Adding strictly correlated electrons to 5 sites of a triangular lattice

A finite lattice model has any number of electrons, at most one per site. Along two unit vectors at 60°, the sites are A (0,0), B (1,0), C (5,0), D (3,1), E (5,1):

  A B       C
         D   E

The gate-screened pair energy 200(1/r − 1/√(r² + 9)) is rounded to w = 137, 58, 45, 26, 13, 10, 7, 6, 4 at squared distances r² = 1, 3, 4, 7, 13, 16, 21, 25, 31. For 0 ≤ x ≤ 0.8 the mean occupations are ρ = A x, B 0.6, C 0.2 + x, D 0.9, E 0.5. A plan is a mixture of configurations (lists of occupied sites) with these means, and V(x) is the least mean repulsion of any plan.

The pair energies are
    B  C  D   E
A 137  6 13   4
B     10 26   7
C        58 137
D            45

Lower bounds. For a potential u on the sites, let c be the least of repulsion minus summed u over the 32 configurations. Averaging over a plan gives V(x) ≥ c + Σ u_i ρ_i(x), a line of slope u_A + u_C. Each u below is optimal at the stated x, and a configuration that attains c is in brackets.
1. At x = 0, u = (17, 33, 65, 81, 52) has c = 62 − 150 = −88 (ADE) and Σuρ = 131.7 + 82x, so V ≥ 43.7 + 82x.
2. At x = 0.8, u = (156, 173, 204, 135, 186) has c = 250 − 668 = −418 (ABCD) and Σuρ = 359.1 + 360x, so V ≥ −58.9 + 360x.
3. Lines 1 and 2 cross at x ≈ 0.37, where u = (19, 36, 160, 84, 144) has c = 77 − 263 = −186 (ACD) and Σuρ = 201.2 + 179x, so V ≥ 15.2 + 179x.
4. Lines 1 and 3 cross at x ≈ 0.29, where u = (19, 35, 67, 83, 52) has c = 77 − 169 = −92 (ACD) and Σuρ = 135.1 + 86x, so V ≥ 43.1 + 86x.
5. Lines 2 and 3 cross at x ≈ 0.41, where u = (147, 164, 202, 126, 186) has c = 301 − 699 = −398 (ABCE) and Σuρ = 345.2 + 349x, so V ≥ −52.8 + 349x.
6. Lines 2 and 5 cross at x ≈ 0.55, where u = (154, 171, 202, 133, 186) has c = 301 − 713 = −412 (ABCE) and Σuρ = 355.7 + 356x, so V ≥ −56.3 + 356x.

Upper bounds. At both ends, and wherever the highest line changes, a plan attains it:
x = 0: 0.3 BD + 0.3 DE + 0.2 BDE + 0.1 BC + 0.1 CD costs 0.3·26 + 0.3·45 + 0.2·78 + 0.1·10 + 0.1·58 = 43.7.
Lines 1 and 4, x = 0.6/4 = 0.15: 0.35 BDE + 0.25 CD + 0.15 ADE + 0.15 BD + 0.1 BC costs 0.35·78 + 0.25·58 + 0.15·62 + 0.15·26 + 0.1·10 = 56.
Lines 4 and 3, x = 27.9/93 = 0.3: 0.5 BDE + 0.3 ACD + 0.1 BC + 0.1 CD costs 0.5·78 + 0.3·77 + 0.1·10 + 0.1·58 = 68.9.
Lines 3 and 5, x = 68/170 = 0.4: 0.4 ACD + 0.4 BDE + 0.1 BCD + 0.1 BCE costs 0.4·77 + 0.4·78 + 0.1·94 + 0.1·154 = 86.8.
Lines 5 and 6, x = 3.5/7 = 0.5: 0.3 ACD + 0.3 BDE + 0.2 BCD + 0.1 ABCE + 0.1 ACDE costs 0.3·77 + 0.3·78 + 0.2·94 + 0.1·301 + 0.1·263 = 121.7.
Lines 6 and 2, x = 2.6/4 = 0.65: 0.35 BCD + 0.25 ACDE + 0.15 ABDE + 0.15 ACD + 0.1 ABCE costs 0.35·94 + 0.25·263 + 0.15·232 + 0.15·77 + 0.1·301 = 175.1.
x = 0.8: 0.4 ACDE + 0.3 ABCD + 0.2 BCD + 0.1 ABCE costs 0.4·263 + 0.3·250 + 0.2·94 + 0.1·301 = 229.1.
Mixing neighbouring plans attains it in between, so V is exact throughout. Its greatest sag below its end-to-end chord is 49.6, and relative to that the largest gap was 15% with 2 lines, 3.2% with 3 or 4 and 0.77% with 5.

At a kink two potentials are optimal, so their difference stops a combination of counts n from fluctuating:
x | slope | in every optimal plan
0.15 | 82 → 86 | n(ABCD) = 2
0.3 | 86 → 179 | 93n(C) + 92n(E) + n(BD) = 94, and also n(CE) = 1
0.4 | 179 → 349 | 64n(AB) + 21n(CDE) = 106
0.5 | 349 → 356 | n(ABD) = 2
0.65 | 356 → 360 | n(ABCD) = 3
For any bias b between 179 and 349, V(x) − bx is least at x = 0.4. Of the slope's overall rise of 278, the kink where the total number is sharp carries 170 at x = 0.4 (three electrons).